Band bottom of a base-centred orthorhombic array of quantum dots with space group Cmmm

A particle in the infinite continuum has H = −∇²/(4π²) + V. The cell is spanned by perpendicular vectors of lengths 1, 0.8 and 1.25, with the extra translation (1/2, 1/2, 0). With centres in fractional coordinates, V = −5 in balls of radius 0.18 centred at (0, 1/2, 0.3) and (0, 1/2, 0.7); and V = 0 elsewhere. Bound its least energy E₀.

Bounds are rounded outwards (lower ones down, upper ones up), and each term in a sum's upper bound is rounded up. Percentage widths come from the printed numbers.

The balls fill f = 4×(4π/3)×0.18³ ≈ 0.09772 of the cell. So ⟨V⟩ ≈ −0.4886, its variance is σ² ≈ 2.204, and −5 ≤ E₀ ≤ −0.48. Wave vectors are listed in the reciprocal basis, so exp(2πi G·r) is periodic for integers G = (h, j, l) with h + j even, and |G|² = h² + 1.5625j² + 0.64l². The ground state is periodic, and every wave but the constant has kinetic energy t = |G|² ≥ 0.64. Temple's bound fails, since 0.64 − 5 doesn't exceed ⟨V⟩. Capping all those t at 0.64 lowers H to 0.64 + V minus 0.64 times the projector on the constant. So E is a lower bound if 0.64 + V − E is positive, with harmonic mean at least 0.64. At E = −4.44 that mean is 1/(0.09772/0.08 + 0.90228/5.08) ≈ 0.715.

The Fourier coefficients are V(G) = V f F S, where F = 3(sin x − x cos x)/x³ at x = 2π|G| × radius, and S is the mean of exp(−2πi G·r) over the centres. Let w sum |V(G)|² over a set of equivalent G, so that by Parseval the w total σ². Off the constant, H ≥ t − 5, so by the Schur complement any E below −4.36 with Σ w/(t − 5 − E) ≤ ⟨V⟩ − E is a lower bound. Try E = −4.38, with F and w calculated from unrounded values:

G | count | t | x | F | S | w | w/(t − 0.62) ≤
(0, 0, 1) | 2 | 0.64 | 0.90 | 0.920 | −0.309 | 0.03863 | 1.932
(0, 0, 2) | 2 | 2.56 | 1.81 | 0.709 | −0.809 | 0.1569 | 0.081
(1, 1, 0) | 4 | 2.5625 | 1.81 | 0.708 | −1 | 0.4791 | 0.247
(1, 1, 1) | 8 | 3.2025 | 2.02 | 0.646 | 0.309 | 0.0761 | 0.030
(2, 0, 0) | 2 | 4 | 2.26 | 0.573 | 1 | 0.1570 | 0.047
(2, 0, 1) | 4 | 4.64 | 2.44 | 0.519 | −0.309 | 0.0246 | 0.007
(1, 1, 2) | 8 | 5.1225 | 2.56 | 0.481 | 0.809 | 0.2890 | 0.065
(0, 0, 3) | 2 | 5.76 | 2.71 | 0.433 | 0.809 | 0.0585 | 0.012

The remaining 0.924, or 42% of σ², has t ≥ 6.25 and adds at most 0.165. The total, 2.586, is under ⟨V⟩ − E ≥ 3.891, so E₀ ≥ −4.38, which beats −4.44.

In real space, cut out a ball of radius 0.25 around each dot, with a free (Neumann) wall, which can only lower the energy. These don't overlap, and H ≥ 0 between them. At E = −2.45 the radial solution sin(qr)/r has q ≈ 10.033, no node, and u′/u ≈ −7.96 at r = 0.18. The outer solution, with decay rate 9.835 and no slope at the wall, has the lower value −8.03 there. Joined, they make a positive u with Hu ≥ Eu, so E₀ ≥ −2.45, which is better than −4.38.

Now keep all waves below t = Λ, and write [g] for a function's matrix in them. Schur's bound subtracts ([V²] − [V]²)/(Λ − 5 − E) from [V]. Capping the kinetic energy at Λ replaces [V] by [1/(Λ + V − E)]⁻¹ − Λ + E, since a positive g is at least [1/g]⁻¹. Either way, E is a lower bound if t plus that matrix has no eigenvalue below E.

waves | Λ | Ritz (upper) | Schur | capped | width/(⟨V⟩ − E₀) | time
1 | 0.640 | −0.48 | −4.87 | −4.44 | 353% | 5 ms
17 | 4 | −0.92 | −3.21 | −2.34 | 127% | 8 ms
43 | 8.32 | −1.39 | −2.07 | −1.81 | 37% | 9 ms
157 | 17.6 | −1.593 | −1.686 | −1.673 | 7.1% | 41 ms
399 | 33.3 | −1.606 | −1.640 | −1.637 | 2.8% | 0.3 s
979 | 61.6 | −1.611 | −1.625 | −1.625 | 1.2% | 2.5 s

So −1.625 ≤ E₀ ≤ −1.611. The table's percentages take ⟨V⟩ − E₀ as 1.1224. From 157 waves on, the width falls about as Λ^−1.4. The Ritz state has kinetic energy 1.5, and 62% of its weight in the balls, which fill 9.8%.

Second-order perturbation theory has Σw/t ≈ 0.060 + 0.061 + 0.187 + 0.024 + 0.039 + 0.005 + 0.056 + 0.010, plus at most 0.148. Its energy, in [−1.08, −0.93], is provably too high.

At other strengths:

V scaled by | ⟨V⟩ | capped, one wave | E₀ from 399 waves
−1 | 0.49 | 0.05 | [0.230, 0.234]
0.25 | −0.12 | −0.72 | [−0.163, −0.161]
1 | −0.49 | −4.44 | [−1.637, −1.606]
4 | −1.95 | −19.43 | [−14.87, −14.61]